8 repelling beads joined by 7 springs into a star with arms of 1, 1, 2 and 3 springs

Classical beads a to h move in three dimensions. Each of the springs ab, bc, cd, ce, cf, fg, gh has the energy r²/2, and each of the 28 pairs of beads adds 1/r², r being their distance. Springs can cross. Enclose the lowest energy E₀.

Bounds are rounded outwards (lower ones down, upper ones up), the best c down, and energies in other dimensions up. Gaps come from the printed bounds.

For any w > 0, 1/r² ≥ m(w) − wr²/2 with m = √(2w), and equality at w = 2/r⁴. Giving each pair a weight w leaves Σ m(w) plus a quadratic form in the positions, with the matrix Ω = L − L(w), where L is the springs' graph Laplacian and L(w) that of the weights. So Ω ⪰ 0 proves E₀ ≥ Σ m(w).

Equal weights. The degrees are 1, 2, 4, 1, 1, 2, 2, 1, and det(λ − L) = λ(λ − 1)(λ⁶ − 13λ⁵ + 62λ⁴ − 136λ³ + 139λ² − 59λ + 8). Its lowest nonzero root, 0.2538, must cover the eigenvalue 8w of L(w), so w = 0.03172 (rounded down) and E₀ ≥ 7.05.

Paths. There are 7, 9, 7, 4, 1 pairs at graph distances D = 1, 2, 3, 4, 5. Try w = c/D⁴. By Cauchy–Schwarz a pair's r² is at most D times the sum of r² along a shortest path, so it loads each spring there by c/D³, shared equally among such paths. The loads, divided by c, are
cf: 1 + 4/8 + 5/27 + 4/64 + 1/125 = 1.7557
bc: 1 + 4/8 + 4/27 + 2/64 + 1/125 = 1.6874
fg: 1 + 2/8 + 4/27 + 4/64 + 1/125 = 1.4686
cd ce: 1 + 3/8 + 2/27 + 1/64 = 1.4647
ab: 1 + 1/8 + 3/27 + 1/64 + 1/125 = 1.2597
gh: 1 + 1/8 + 1/27 + 3/64 + 1/125 = 1.2169
Loads up to 1 keep Ω ⪰ 0, so c ≈ 0.5696. The unrounded c gives m ≈ 1.0673, 0.2668, 0.1186, 0.0667, 0.0427 and E₀ ≥ 11.01. Testing Ω directly allows c = 0.6713, for 11.95.

Free weights. E is convex in the Gram matrix of the beads, so its minimum in 7 dimensions is easy to find, and its unrounded distances give the best w, here rounded down.
pairs | D | r | w | m
ab | 1 | 1.262 | 0.787 | 1.25459
bc | 1 | 1.420 | 0.491 | 0.99096
cd ce | 1 | 1.345 | 0.61 | 1.10454
cf | 1 | 1.439 | 0.466 | 0.96540
fg | 1 | 1.322 | 0.655 | 1.14455
gh | 1 | 1.247 | 0.828 | 1.28686
ac | 2 | 2.682 | 0.0386 | 0.27785
bd be | 2 | 2.227 | 0.0813 | 0.40324
bf | 2 | 2.461 | 0.0544 | 0.32985
cg | 2 | 2.760 | 0.0344 | 0.26230
de | 2 | 2.121 | 0.0988 | 0.44452
df ef | 2 | 2.271 | 0.0751 | 0.38756
fh | 2 | 2.568 | 0.0459 | 0.30299
ad ae | 3 | 3.326 | 0.0163 | 0.18055
af | 3 | 3.621 | 0.0116 | 0.15232
bg | 3 | 3.677 | 0.0109 | 0.14765
ch | 3 | 4.007 | 0.00776 | 0.12458
dg eg | 3 | 3.438 | 0.0143 | 0.16912
ag | 4 | 4.732 | 0.00398 | 0.08922
bh | 4 | 4.876 | 0.00353 | 0.08402
dh eh | 4 | 4.614 | 0.00441 | 0.09391
ah | 5 | 5.864 | 0.00169 | 0.05814
Ω has the diagonal 0.125, 0.491, 1.742, 0.1, 0.1, 0.617, 0.439, 0.104, and exact elimination finds only the positive pivots 0.125, 0.126, 0.176, 0.002, 0.002, 0.09, 0.004. So E₀ ≥ 12.5936. Weights of 14 digits (<0.01 s) give 12.600740, and with the best of 150 descents in 3D,
12.600740 ≤ E₀ ≤ 12.600741.

Relative to the upper bound, the gap is 44% with equal weights, 13% with paths, 5.2% with the best c and under 0.0001% with free weights. The relaxed optimum spans 3 dimensions (numerically), with Σx² = 26.3, 6.00, 2.25 along its principal axes. The best energies found in 1D (15.3666) and in 2D (12.7604) obey the same bound.